Spin conditions in density-matrix bounds: the cyclobutadiene radical anion (C₄H₄⁻) with C1–H1 at 1.9 Å, (5e, 5o)

The model geometry is C2h, with these bond lengths in Å: C1–C2, C1–C4, C2–C3, C3–C4 1.45; C1–H1, C3–H3 1.10; C2–H2, C4–H4 1.10. Angles: C4–C1–C2 86°, H1–C1–C2 128°. Dihedrals: C4–C1–C2–C3 0°, H1–C1–C2–C3 about 137°, H2–C2–C1–C4 180°. From there C1–H1 is set to 1.9 Å, the pieces moving rigidly. H is the Coulomb Hamiltonian of 5 electrons in the 5 natural orbitals of a ²A″ CASSCF/6-31G solution, with 12 inner orbitals (8 a′, 4 a″) kept full. This finite model is defined by its integrals in double precision, and its lower bounds say nothing about the continuum.

Orbitals (Cs labels; main atomic weights):
1 (a′): mixed; C1 2p 53%, C1 2s 16%, C2/C4 2p 10%
2 (a′): σ(C1–H1); H1 1s 50%, C1 2p 37%
3 (a″): nonbonding; C2/C4 2p 98%
4 (a′): σ*(C1–H1); H1 1s 33%, C1 2p 29%, C3 2p 15%
5 (a′): π*(C1–C2, C1–C4); C1 2p 42%, C2/C4 2p 33%

The determinant Φ with occupations |22100⟩ and unpaired spins up lies at −153.3851 hartree. E is H's lowest doublet eigenvalue, in millihartree (mEh) from there, and −E will be called the correlation energy. How much does each way of imposing the spin tighten the lower bound, and can the bounds order the doublet and the quartet of this H?

Energy bounds are rounded outwards (lower ones down, upper ones up). The gaps and percentages that follow come from the printed numbers.

⟨H⟩ is linear in the one- and two-electron density matrices (the moments), so its minimum under conditions that every state obeys is a lower bound, here certified in interval arithmetic. The minimizing moments are called the optimum. With annihilators a, occupations n = a†a and their total N, ⟨B†B⟩ ≥ 0 for any linear combination B of monomials aa (D), a†a† (Q) or a†a (G). For aaa (T1) or a†aa (T2), the three-electron terms cancel in ⟨B†B + BB†⟩ ≥ 0. T2′ is ⟨B†B + CC†⟩ ≥ 0, where C is of type a†aa and B adds single annihilators to it.

Full CI (35 ²A″ functions) gives a state Ψ with the leading weights |22100⟩ 0.866, |20120⟩ 0.034, |02120⟩ 0.015, |11111⟩ 0.014, |12110⟩ 0.014, |12101⟩ 0.010 and occupations 1.896, 1.862, 1.000, 0.164, 0.077. Ψ proves E ≤ −76.105 and is numerically exact, so a lower bound's gap to that is its own slack. The lowest quartet (⁴A″, led by |12110⟩ 0.471, |21110⟩ 0.450) is at most 25.008 and the lowest sextet (⁶A″, led by |11111⟩ 1.00) is at most 226.6.

With only ⟨X(N − 5)⟩ = 0, for X = 1 or a†a, every spin is admitted. ⟨X(S_z − 1/2)⟩ = 0 admits every S ≥ 1/2. ⟨S²⟩ = 3/4 can also be put on spin-averaged moments. One can also fix ⟨S²⟩ together with any S_z of the doublet. In the top component, S_z = 1/2, which is Ψ's and has 3 ↑ and 2 ↓ electrons, ⟨S₋S₊⟩ = 3/4 − 1/2×3/2 = 0, so ⟨XS₊⟩ = 0 as well.

Lower bounds on E, with gaps over the correlation energy:
imposed | moments | DQG | DQG+T1 | DQG+T1+T2′ | seconds | ⟨S²⟩ at DQG
no spin | 118 | −83.58 (9.8%) | −78.34 (2.9%) | −76.345 (0.32%) | 0.02/0.04/0.1 | 0.68
S², averaged | 118 | −83.51 (9.7%) | −78.26 (2.8%) | −76.344 (0.31%) | 0.02/0.04/0.1 | 0.75
S_z = 1/2 alone | 273 | −78.79 (3.5%) | −76.375 (0.35%) | −76.126 (0.028%) | 0.06/0.1/0.5 | 0.75
S², S_z = 1/2, S₊ | 273 | −78.66 (3.4%) | −76.363 (0.34%) | −76.119 (0.018%) | 0.06/0.1/0.5 | 0.75

The top component closes 65% of the averaged DQG gap.

With S_z = 1/2 alone, the DQG optimum breaks ⟨XS₊⟩ = 0 for X = a†₃↓a₃↑.
term of XS₊ | Ψ | that optimum
a†₁↑a†₃↓a₃↑a₁↓ | −0.010 | −0.009
a†₂↑a†₃↓a₃↑a₂↓ | −0.002 | −0.003
n₃↓ − n₃↑n₃↓ | 0.024 | 0.030
a†₃↓a†₄↑a₄↓a₃↑ | −0.006 | −0.006
a†₃↓a†₅↑a₅↓a₃↑ | −0.006 | −0.005
sum | 0.000 | 0.007

Even in the top component, the DQG optimum violates T1, for example on orbitals 2 [σ(C1–H1)] and 3 [nonbonding]. For B = a₃↓a₃↑a₂↓ (braces are anticommutators), {B†, B} = n₂↓n₃↑n₃↓ + (1−n₂↓)(1−n₃↑)(1−n₃↓) = 1 − n₂↓ − n₃↑ − n₃↓ + n₂↓n₃↑ + n₂↓n₃↓ + n₃↑n₃↓ has the rounded mean 0.000 in Ψ, but −0.004 in that optimum. Alone, this inequality gives E ≥ −78.63, closing 1.2% of the gap.

With averaged moments, the DQG optimum violates T1, for example on orbitals 3 [nonbonding], 4 [σ*(C1–H1)] and 5 [π*(C1–C2, C1–C4)]. Take B₁ = a₄↑a₃↓a₃↑ and B₂ = a₅↑a₃↓a₃↑.
rounded mean of | averaged Ψ | DQG
{B₁†, B₁} = n₃↑n₃↓n₄↑ + (1−n₃↑)(1−n₃↓)(1−n₄↑) = 1 − n₃↑ − n₃↓ − n₄↑ + n₃↑n₃↓ + n₃↑n₄↑ + n₃↓n₄↑ | 0.0000 | 0.0066
{B₂†, B₂} = n₃↑n₃↓n₅↑ + (1−n₃↑)(1−n₃↓)(1−n₅↑) | 0.0000 | −0.0003
{B₁†, B₂} = [n₃↑n₃↓ − (1−n₃↑)(1−n₃↓)]a†₄↑a₅↑ = −(1 − n₃↑ − n₃↓)a†₄↑a₅↑ | 0.0000 | 0.0057
The last column's −0.0003 for B₂ is already impossible, and the cross term makes it worse. For B = B₁ − B₂, ⟨B†B + BB†⟩ = 0.0066 − 0.0003 − 2×0.0057 = −0.0051, against 0.0000 in the averaged Ψ.

The quartet is bounded with averaged moments and ⟨S²⟩ = 15/4. With the top component's bounds and the two trial energies, that encloses its height above the doublet.
conditions | quartet ≥ | at least | at most
DQG | 10.34 | 10.34 − (−76.105) = 86.445 | 25.008 − (−78.66) = 103.668
DQG+T1 | 22.95 | 22.95 − (−76.105) = 99.055 | 25.008 − (−76.363) = 101.371
DQG+T1+T2′ | 23.223 | 23.223 − (−76.105) = 99.328 | 25.008 − (−76.119) = 101.127
DQG proves that the doublet is the lower of the two in these orbitals, and the last rung pins the splitting to a width of 1.799, or 1.8% of the trial energies' difference.